O(5) quantum rotors on the rectangular lattice

Each site of the infinite rectangular lattice has a unit vector n with 5 components, whose squared angular momentum L² has levels l(l + 3). A site has 2 horizontal bonds and 2 vertical bonds.
H = ½ Σ L_i² − 8 Σ_horizontal n_i·n_j − 24 Σ_vertical n_i·n_j.
Bound the ground-state energy per site, e.

Bounds are rounded outwards (lower ones down, upper ones up). Gaps come from the printed bounds.

Write the coupling as −32n·γn, where the matrix γ has 1/8 on horizontal bonds and 3/8 on vertical bonds. Then −1 ≤ γ ≤ 1, and dropping L² gives e ≥ −32. Next give each bond the share |γ_ij| of its ends' kinetic energy. Its ground state is rotation invariant, and there it is |γ_ij| times the pendulum L² − 64 cos θ, with cos θ = n_i·n_j, which is tridiagonal on the zonal harmonics C_l, since cos θ C_l = ((l + 3)C_(l+1) + l C_(l−1))/(2l + 3). Its off-diagonal entries are negative, so putting any positive numbers in place of the C_l bounds it by the least ratio of a row's value to its C_l. Successive ratios C_l/C_(l−1) = 0.685, 0.57, 0.477, 0.402, 0.343, 0.303, 0.346, 1, 1, … give at least −43.89. The shares add up to ½ per site, so e ≥ −21.945.

Completing a square gives L_i² ≥ div F_i − F_i² for any tangent field F_i. For a matrix B = b(γ), let F_i be the part of (Bn)_i tangent to the sphere, and s = n_i·(Bn)_i. Then L_i² ≥ 4(B_ii − s) + s² − (Bn)_i², and s² − 4s ≥ −4. What is left of H is a quadratic form in unit vectors, which its extreme eigenvalue bounds, so
e ≥ 2 tr b − 2 − ½ max(b² + 64γ),
with the trace taken per site and the maximum over −1 ≤ γ ≤ 1. Closed walks, with steps u = 1/8 and v = 3/8, give tr γ² = 2u² + 2v² = 5/16, tr γ⁴ = 6u⁴ + 24u²v² + 6v⁴ = 177/1024 and tr γ⁶ = 20u⁶ + 180u⁴v² + 180u²v⁴ + 20v⁶ ≈ 0.117, while tr γ = tr γ³ = tr γ⁵ = 0.
b = 6.22 − 5.14γ has tr b = 6.22 and b² + 64γ = 38.6884 + 0.0584γ + 26.4196γ² ≤ 65.167, so e ≥ −22.144.
b = 7.86 − 4.96γ − 2.34γ² has tr b = 7.12875 and b² + 64γ = 61.7796 − 13.9712γ − 12.1832γ² + 23.2128γ³ + 5.4756γ⁴ ≤ 64.314, so e ≥ −19.900.
b = 8.01 − 3.99γ − 2.15γ² − 1.47γ³ has tr b ≈ 7.33813 and b² + 64γ = 64.1601 + 0.0802γ − 18.5229γ² − 6.3924γ³ + 16.3531γ⁴ + 6.321γ⁵ + 2.1609γ⁶ ≤ 64.161, so e ≥ −19.405.
The spherical model's b = √(64 − 64γ) has tr b ≥ 7.5842 by Gauss quadrature, so e ≥ −18.832, which is the spin-wave energy less 2.

From above, independent rotors with |ψ|² = exp(κ cos θ) have ⟨cos θ⟩ = m(κ) = I_(5/2)(κ)/I_(3/2)(κ) and energy ½κm − 32m². At κ = 14, m = 0.86264 and e ≤ −17.774. If |ψ|² is the distribution of the directions of correlated Gaussian vectors, the bound is only −16.283.

The table collects the lower bounds, by the degree of b. Gaps to −17.774 are relative to the best trial state's zero-point energy, −17.774 + 32 = 14.226.
method | e ≥ | gap | seconds
single bonds | −21.945 | 29% | –
degree 1 | −22.144 | 31% | 0.003
degree 2 | −19.900 | 15% | 0.006
degree 3 | −19.405 | 11% | 0.008
degree 5 | −19.007 | 8.7% | 0.01
degree 8 | −18.889 | 7.8% | 0.05
square root | −18.832 | 7.4% | 0.05
So −18.832 ≤ e ≤ −17.774. Second-order perturbation theory gives −(64 + 576)/20 ≈ −32.000, below the proved floor. Spin waves give −32 + 2 × 7.584 ≈ −16.83, above a trial state.
The structure factor S(k) averages to n² = 1 over the zone. For k ≠ 0, reflection positivity caps each component's susceptibility at 1/ε, with ε = 64(1 − γ(k)), and its double commutator with H is 4/5. So S(k) ≤ ½√(20/ε), whose average is at most ½√20 × 0.169. The rest, at least 0.62, must sit at k = 0, which proves long-range order.

With the coupling scaled, and the better lower bound's gap relative to the size of the upper bound:
factor | e ≥ (bonds) | e ≥ (square root) | e ≤ | state | gap
1/8 | −1.233 | −0.638 | −0.414 | Gaussian | 54%
1/4 | −3.59 | −2.42 | −1.81 | product | 34%
1/2 | −9.25 | −7.28 | −6.47 | product | 13%
2 | −49.29 | −44.55 | −43.14 | product | 3.3%
4 | −106.67 | −99.67 | −97.75 | product | 2.0%
16 | −468.30 | −453.33 | −449.75 | product | 0.80%